Blume–Capel model on the square-hexagon-dodecagon lattice, with J₁, J₁′, J₂, J₃ and D

The infinite square-hexagon-dodecagon lattice has sites (1,−4), (3,−4), (4,−3), (4,−1), (−4,1), (3,1), (4,2), (−4,3), (1,3), (−3,4), (−1,4), (2,4), repeated with periods (5,5) and (−5,10), with metric R² = x² + xy + y². Each site has a spin S = 0 or ±1, and H = Σ J SᵢSⱼ + Σ D Sᵢ², counting each pair once, with couplings labelled by symmetry class.

class | R² | example | pairs per site
1 | 3 | (3,1) to (4,2) | 1/2
1′ | 3 | (4,−1) to (3,1) | 1/2
2 | 4 | (3,1) to (1,3) | 1/2
3 | 7 | (4,2) to (1,3) | 1/2

Bound the ground-state energy per site, E₀, for (J₁, J₁′, J₂, J₃, D) = (−20, 13, 10, 3, 10), (5, −2, −3, −2, 3) and (8, −7, 7, 5, 6).

With spatial averages Q = ⟨S²⟩ and C = ⟨SᵢSⱼ⟩, the energy per site is E = (1/2)J₁C₁ + (1/2)J₁′C₁′ + (1/2)J₂C₂ + (1/2)J₃C₃ + DQ. An inequality that holds in every state of a small cluster can be averaged over all the cluster's symmetry images. That makes it a linear constraint on these moments in any configuration, periodic or not. Below, a, b, c, … are the values on a cluster's sites, in order, and brackets give the classes of their pairs. Each step adds a constraint that the last optimum violates, and minimizes E again. The steps were picked from a wider search, with the final certificate known.

For (−20, 13, 10, 3, 10), E = 10Q − 10C₁ + (13/2)C₁′ + 5C₂ + (3/2)C₃. Term by term, E ≥ −23 at the moments (Q, C₁, C₁′, C₂, C₃) = (0, 1, −1, −1, −1).
On the pair a (3,1), b (4,2) [in class 1], the integer N = a−b has ⟨N⟩ = 0 and ⟨N²⟩ = 2Q − 2C₁, so N(N−1) ≥ 0 gives L₁ = Q − C₁ ≥ 0. It was −1 at the last optimum; now linear programming gives E ≥ −13 at (0, 0, −1, −1, −1).
On (4,2), (1,3) [in class 3], a² + b² + 2ab ≥ 0 in all 3² states, so L₂ = Q + C₃ ≥ 0. It was −1, but (1, 1, −1, −1, −1) still reaches −13.
On the 5-site cluster a (4,−1), b (7,−1), c (3,1), d (6,1), e (4,2), add these lines, whose means follow the arrows:
  −bd − 2ce → −3C₁
  2de + ac → 3C₁′
  ab − cd → 0, in a further class 4, with R² = 9
Over 3⁵ states the least sum is −4, so L₃ = 4 − 3C₁ + 3C₁′ ≥ 0. It was −2; now E ≥ −12 at (1/3, 1/3, −1, −1, −1/3).
On (3,1), (1,3) [in class 2], a² + b² + 2ab ≥ 0 in all 3² states, so L₄ = Q + C₂ ≥ 0. It was −2/3; now E ≥ −26/3 at (1/3, 1/3, −1, −1/3, −1/3).
The certificate is E + 26/3 = (7/2)L₁ + (3/2)L₂ + (13/6)L₃ + 5L₄, in which no term is negative. From above, a search of periodic cells suggests S = −1 where 2x + y ≡ 2, 7, 10 mod 15; otherwise S = +1 (12-site cell). Per cell SᵢSⱼ sums to 6 over 6, −2 over 6, −6 over 6 and −6 over 6 pairs, and the moments are (1, 1, −1/3, −1, −1), so E₀ = −26/3.
Relative to the ordering energy (a uniformly random configuration’s energy minus this one’s), 20/3 + 26/3 = 46/3, the gap went 93%, 28%, 28%, 22%, 0, and dropping one constraint reopens it to 23% (L₁), 6.5% (L₂), 28% (L₃) or 22% (L₄).

For (5, −2, −3, −2, 3), E = 3Q + (5/2)C₁ − C₁′ − (3/2)C₂ − C₃. With L₁ to L₄, E ≥ −6 at (0, −1, 1, 1, 1).
On the sites of L₄, (a−b)(a−b−1) ≥ 0 gives L₅ = Q − C₂ ≥ 0. It was −1; now E ≥ −9/2 at (0, −1, 1, 0, 1).
On (4,−1), (3,1) [in class 1′], (b−a)(b−a−1) ≥ 0 gives L₆ = Q − C₁′ ≥ 0. It was −1; now E ≥ −7/2 at (0, −1, 0, 0, 1).
On the sites of L₂, (b−a)(b−a−1) ≥ 0 gives L₇ = Q − C₃ ≥ 0. It was −1; now E ≥ −3 at (1, −1, 1, 1, 1).
On the rectangle a (3,1), b (4,2), c (1,3), d (2,4) [ab, cd in class 1; ac, bd in 2; ad, bc in 3], N = a+b−c−d has ⟨N⟩ = 0 and ⟨N²⟩ = 4Q + 4C₁ − 4C₂ − 4C₃, so N(N−1) ≥ 0 gives L₈ = Q + C₁ − C₂ − C₃ ≥ 0. It was −2; now E ≥ −1 at (1/3, −1, 1/3, −1/3, −1/3).
On the sites of L₃, add:
  2(c² + e²) + b² + d² → 6Q
  4ce + 2bd → 6C₁
  −ac − 2de → −3C₁′
  ab − cd → 0, in class 4
Over 3⁵ states the least sum is −1, so L₉ = 1 + 6Q + 6C₁ − 3C₁′ ≥ 0. It was −4; now E ≥ −1/2 at (1, −2/3, 1, 1, −2/3).
On the sites of L₃, add:
  2ce + bd → 3C₁
  −ac − 2de → −3C₁′
  ab − cd → 0, in class 4
Over 3⁵ states the least sum is −4, so L₁₀ = 4 + 3C₁ − 3C₁′ ≥ 0. It was −1; now E ≥ −4/9 at (7/9, −5/9, 7/9, 7/9, −5/9).
On the sites of L₃, add:
  3e² + 2(c² + d²) + a² → 8Q
  3ce + bd → 4C₁
  −2ac − 4de → −6C₁′
  ab − cd → 0, in class 4
Over 3⁵ states the least sum is 0, so L₁₁ = 4Q + 2C₁ − 3C₁′ ≥ 0. It was −1/3; now E ≥ −5/12 at (5/6, −2/3, 2/3, 5/6, −2/3).
The certificate is E + 5/12 = (1/2)L₅ + L₈ + (7/36)L₉ + (1/18)L₁₀ + (1/12)L₁₁. Take S = 0 at (2,−11), (3,1), (−11,2), (1,3); S = −1 at (4,−3), (4,−1), (6,1), (8,1), (4,2), (−3,4), (−1,4), (2,4), (1,6), (1,8); otherwise S = +1, with periods (5,5), (15,−15) (24-site cell). Per cell SᵢSⱼ sums to −8 over 12, 8 over 12, 10 over 12 and −8 over 12 pairs, which matches the optimum, so E₀ = −5/12.
Relative to the ordering energy, 2 + 5/12 = 29/12, the gap went 231%, 169%, 128%, 107%, 24%, 3.4%, 1.1%, 0, and dropping one constraint reopens it to 3.4% (L₅), 79% (L₈), 6.9% (L₉), 1.7% (L₁₀) or 1.1% (L₁₁). For general couplings the multipliers are (J₃ − J₂)/2 on L₅, −J₃/2 on L₈, (4J₁ + 4J₁′ + J₂ + 4J₃ + 2D)/36 on L₉, (J₁ − 2J₁′ − 2J₂ + J₃ − 4D)/18 on L₁₀ and (J₂ + 2D − 2J₁ − 2J₁′ − 2J₃)/12 on L₁₁. Varying J₁′ alone, the proof holds for −15/4 ≤ J₁′ ≤ −3/2. Above −3/2 the structure is beaten by S = −1 at (6,1), (8,1), (4,2), (2,4), (1,6), (1,8); otherwise S = +1, with periods (5,5), (−5,10) (12-site cell), with moments (1, −1, 1/3, 1, −1).

For (8, −7, 7, 5, 6), E = 6Q + 4C₁ − (7/2)C₁′ + (7/2)C₂ + (5/2)C₃. With L₁ to L₁₁, E ≥ −31/6 at (1, −1, 1/3, −1, −1).
On (3,1), (4,2), (1,3) [ab in 1; ac in 2; bc in 3], ab + ac + bc ≥ −1 in all 3³ states, so L₁₂ = 1 + C₁ + C₂ + C₃ ≥ 0. It was −2; now E ≥ −11/5 at (2/5, −1/5, 2/5, −2/5, −2/5).
On the rectangle a (3,1), b (4,2), c (1,3), d (2,4), add:
  a² + b² + c² + d² → 4Q
  2(ab + cd) → 4C₁
  2(ac + bd) → 4C₂
  2(ad + bc) → 4C₃
Over 3⁴ states the least sum is 0, so L₁₃ = Q + C₁ + C₂ + C₃ ≥ 0. It was −3/5; now E ≥ −14/9 at (8/9, −4/9, 8/9, −8/9, 4/9).
On the sites of L₃, add:
  2(d² + e²) + a² + c² → 6Q
  2ce + bd → 3C₁
  −2ac − 4de → −6C₁′
  ab − cd → 0, in class 4
Over 3⁵ states the least sum is −1, so L₁₄ = 1 + 6Q + 3C₁ − 6C₁′ ≥ 0. It was −1/3; now E ≥ −3/2 at (1, −1/3, 1, −1, 1/3).
The certificate is E + 3/2 = L₄ + (3/2)L₆ + (1/3)L₁₀ + (5/2)L₁₃ + (1/6)L₁₄. Take S = −1 where x − y ≡ 2, 5, 10, 13, 22, 23 mod 30; otherwise S = +1 (24-site cell). Per cell SᵢSⱼ sums to −4 over 12, 12 over 12, −12 over 12 and 4 over 12 pairs, which matches the optimum, so E₀ = −3/2.
Relative to the ordering energy, 4 + 3/2 = 11/2, the gap went 67%, 13%, 1.0%, 0, and dropping one constraint reopens it to 13% (L₁₃) or 1.0% (L₁₄). Dropping just L₄, L₆ or L₁₀ costs nothing. As C₃ = 1/3 − L₄ + 2L₆ + L₁₃ − (1/3)L₁₄, any configuration within ε of E₀ has 1/3 − 2ε ≤ C₃ ≤ 1/3 + (4/3)ε.

The searches whose results were kept took 0.3 s.